A parabolic quantum dot with Rashba coupling and an exchange field

An electron in the continuum plane has H = ½π² + ½r² + 0.25(σ_xπ_y − σ_yπ_x) + ½σ_z, with π = p, Pauli matrices σ and ħ = m = e = 1. Enclose E, the lowest level with J = L_z + σ_z/2 = 3/2.

Bounds, including intermediate ones, are rounded outwards (lower ones down, upper ones up). Relative gaps come from the printed numbers.

With n₊ and n₋ circular quanta, L_z = n₊ − n₋ and the energy is 1 + n₊ + n₋ + ½σ_z. The coupling raises n₊ while turning ↑ to ↓, with the squared element 0.0625(n₊ + 1), and raises n₋ while turning ↓ to ↑, with 0.0625(n₋ + 1). The sector is a chain with energies aᵢ and bonds bᵢ from i to i + 1:
i | n₊, n₋, spin | aᵢ | bᵢ²
0 | 1, 0, ↑ | 2.5 | 0.125
1 | 2, 0, ↓ | 2.5 | 0.0625
2 | 2, 1, ↑ | 4.5 | 0.1875
3 | 3, 1, ↓ | 4.5 | 0.125
4 | 3, 2, ↑ | 6.5 | 0.25
5 | 4, 2, ↓ | 6.5 | 0.1875
6 | 4, 3, ↑ | 8.5 | 0.3125

Read as a gauge field, the coupling costs 0.0625, and the diamagnetic inequality gives H ≥ 1 − 0.0625 − 0.5 = 0.4375.

Cutting the chain gives upper bounds. For lower bounds, Cauchy–Schwarz trades each bond b of the tail for shifts −w and −b²/w of its two sites. If the tail then stays above ε, there are at most as many levels below ε as negative pivots dᵢ = aᵢ − ε − bᵢ²/dᵢ₊₁.

Keep 3 sites, with w alternating between 0.081 and 0.032 from b₂ on. Site 3 becomes 4.5 − 0.032 − 0.1875/0.081 ≥ 2.15318, and site 4 becomes 6.5 − 0.081 − 0.125/0.032 ≥ 2.51275. Every two sites these rise by 1.2 and 0.047. At ε = 2.13251:
  d₂ = 2.36749 − 0.081 ≈ 2.28649
  d₁ = 0.36749 − 0.0625/2.28649 ≈ 0.3401555
  d₀ = 0.36749 − 0.125/0.3401555 ≈ 0.000011
With no negative pivots, E ≥ 2.13251. The plain cut at ε = 2.13300 has
  d₂ = 2.367
  d₁ = 0.367 − 0.0625/2.367 ≈ 0.34059527
  d₀ = 0.367 − 0.125/0.34059527 ≈ −0.0000045
With one negative pivot, E ≤ 2.13300.

Keep 5 sites, with w alternating between 0.058 and 0.032 from b₄ on. Site 5 becomes 6.5 − 0.032 − 0.25/0.058 ≥ 2.157655172, and site 6 becomes 8.5 − 0.058 − 0.1875/0.032 ≥ 2.582625000. Every two sites these rise by 0.92 and 0.047. At ε = 2.132520327:
  d₄ = 4.367479673 − 0.058 ≈ 4.30948
  d₃ = 2.367479673 − 0.125/4.30948 ≈ 2.33847385
  d₂ = 2.367479673 − 0.1875/2.33847385 ≈ 2.287299174
  d₁ = 0.367479673 − 0.0625/2.287299174 ≈ 0.34015486971
  d₀ = 0.367479673 − 0.125/0.34015486971 ≈ 0.00000000085
With no negative pivots, E ≥ 2.132520327. The plain cut at ε = 2.132520409 has
  d₄ = 4.367479591
  d₃ = 2.367479591 − 0.125/4.3674796 ≈ 2.338858965
  d₂ = 2.367479591 − 0.1875/2.338858965 ≈ 2.2873122946
  d₁ = 0.367479591 − 0.0625/2.2873122946 ≈ 0.34015494445
  d₀ = 0.367479591 − 0.125/0.34015494445 ≈ −0.00000000040
With one negative pivot, E ≤ 2.132520409.

In exact arithmetic, with gaps relative to the oscillator energy 1:
sites | first w | lower | upper | relative gap | seconds
1 | 0.37 | 2.12 | 2.51 | 0.39 | 0.04
2 | 0.032 | 2.130 | 2.147 | 0.017 | 0.04
3 | 0.081 | 2.13251 | 2.13300 | 4.9e-4 | 0.04
4 | 0.032 | 2.1325196 | 2.1325264 | 6.8e-6 | 0.04
5 | 0.058 | 2.132520327 | 2.132520409 | 8.2e-8 | 0.04

The eigenstate's weights on sites 0 to 4 are about 0.4776, 0.5159, 0.0062, 2.1e-4 and 1.4e-6 (uncertified). They give ⟨σ_z⟩ ≈ −0.032.

The lowest level at six values of J:
J | without the coupling | lower | upper
3/2 | 2.5 | 2.13252 | 2.13253
1/2 | 1.5 | 1.23545 | 1.23546
−1/2 | 0.5 | 0.46874 | 0.46876
−3/2 | 1.5 | 1.43844 | 1.43845
−5/2 | 2.5 | 2.40899 | 2.40900
−7/2 | 3.5 | 3.38033 | 3.38034
Of these, J = −1/2 is the lowest. Any other J has n₊ ≥ 2 or n₋ ≥ 4, so its quanta carry at least 2. Completing squares with a share 0.2 of that energy absorbs the coupling, and leaves at least 1 + 0.8·2 + min(0.5 − 0.0625/0.2, −0.5 − 0.0625/0.2) ≥ 1.787, so J = −1/2 is the ground state.